XY star of six spins with a mode that stretches one bond

With Pauli matrices X, Y, Z, and no cut-off on the quanta, whose energy is the unit,
H = h + a†a + gV(a + a†), g = 0.5,
h = X₁X₂ + Y₁Y₂ + X₁X₃ + Y₁Y₃ + X₁X₄ + Y₁Y₄ + X₁X₅ + Y₁Y₅ + X₁X₆ + Y₁Y₆,
V = X₁X₄ + Y₁Y₄.
Enclose the lowest energy E.

Bounds, which may include a small safety margin, are rounded outwards (lower ones down, upper ones up). Gaps come from the printed numbers.

h has the lowest level −6.000. With |A|² = A†A, dropping |a + gV|² leaves h − 0.25V² ≥ −6.624, where
V² = 2 − 2Z₁Z₄.
The bound ignores the commutators
C = [h, V] = 2i(Z₁X₂Y₄ − Z₁Y₂X₄ + Z₁X₃Y₄ − Z₁Y₃X₄ − Z₁X₄Y₅ + Z₁Y₄X₅ − Z₁X₄Y₆ + Z₁Y₄X₆),
D = [V, C] = −4(X₁X₂ + Y₁Y₂ + X₁X₃ + Y₁Y₃ + X₁X₅ + Y₁Y₅ + X₁X₆ + Y₁Y₆),
C†C = 32 + 8(X₂X₃ + Y₂Y₃ − Z₂Z₄ + X₂X₅ + Y₂Y₅ + X₂X₆ + Y₂Y₆ − Z₃Z₄ + X₃X₅ + Y₃Y₅ + X₃X₆ + Y₃Y₆ − Z₄Z₅ − Z₄Z₆ + X₅X₆ + Y₅Y₆).

Eigenstates have ⟨[H, Va]⟩ = ⟨(C − V)a − gV²⟩ = 0. Adding cg times this and its adjoint turns the square into |a + g(1 − c)V − gcC|², and leaves h − g²[(1 + c²)V² − c(1 − c)D + c²C†C]. Its lowest level, a lower bound on E for any c, is at least −6.510 at c = 0.03, −6.464 at 0.05, −6.451 at 0.1, −6.585 at 0.15 and −6.867 at 0.2 (near the best of eleven values tried, 20 ms in all). For c = 0.1 the operator is
h − 0.2525V² + 0.0225D − 0.0025C†C = −0.585 + 0.91(X₁X₂ + Y₁Y₂ + X₁X₃ + Y₁Y₃ + X₁X₅ + Y₁Y₅ + X₁X₆ + Y₁Y₆) + X₁X₄ + Y₁Y₄ + 0.505Z₁Z₄ − 0.02(X₂X₃ + Y₂Y₃ − Z₂Z₄ + X₂X₅ + Y₂Y₅ + X₂X₆ + Y₂Y₆ − Z₃Z₄ + X₃X₅ + Y₃Y₅ + X₃X₆ + Y₃Y₆ − Z₄Z₅ − Z₄Z₆ + X₅X₆ + Y₅Y₆).

The adiabatic bound works with the coordinate q = (a + a†)/2 instead. The zero-point energy of an oscillator of frequency κ gives a†a ≥ (1 − κ²)q² − (1 − κ)/2, and what is left can be minimized at each q. The lowest level of h + qV is concave in q, so it lies above its chords, and its slope is at most 2 in size. At q = −1.2, −1, …, 1.2 it is at least −5.104, −4.899, −5.104, −5.316, −5.536, −5.764, −6.001, −6.244, −6.496, −6.754, −7.02, −7.292, −7.571. With κ = 0.4 the worst piece is −5.932 − 1.36q + 0.84q² − 0.3, at q ≈ 0.810, so E ≥ −6.783. A finer and wider grid gives −6.782 at κ = 0.4, and a coherent state at q = 0.65 gives E ≤ −6.396.

Ritz gives −6.303 with 1 quantum, −6.390 with 2 and −6.41641 with 4. From below, E ≥ x if every 64×64 pivot Fₙ = h + n − x − (n + 1)g²VFₙ₊₁⁻¹V is positive, where a completed square shows Fₙ ≥ n/2 for large n. With that and Ritz at 17 quanta, E is in [−6.4171683, −6.4171682] (80 ms). Relative to the shift from h's level (≈ 0.417) the gaps are 50% (square), 8.1% (commutator) and 87% (adiabatic).

uncertified means | h | V² | D | C†C
lowest level at c = 0 | −5.98 | 2.59 | 18.74 | 96.00
at c = 0.1 | −5.96 | 2.64 | 18.57 | 96.00
Ritz state, with ⟨a†a⟩ ≈ 0.44 | −5.94 | 2.63 | 18.51 | 96.00

As g varies, with the lower bounds on the left:
g | square | commutator (c) | adiabatic (κ) | E | coherent state
0.125 | −6.038 | −6.027 (0.1) | −6.158 (0.85) | [−6.024, −6.023] | −6.022
0.25 | −6.152 | −6.106 (0.1) | −6.336 (0.7) | [−6.098, −6.097] | −6.092
0.375 | −6.346 | −6.245 (0.1) | −6.540 (0.55) | [−6.226, −6.225] | −6.213
0.5 | −6.624 | −6.451 (0.1) | −6.782 (0.4) | [−6.418, −6.417] | −6.396
0.75 | −7.466 | −7.129 (0.05) | −7.462 (0.2) | [−7.048, −7.047] | −7.009
1 | −8.745 | −8.223 (0.05) | −8.575 (0.1) | [−8.140, −8.139] | −8.094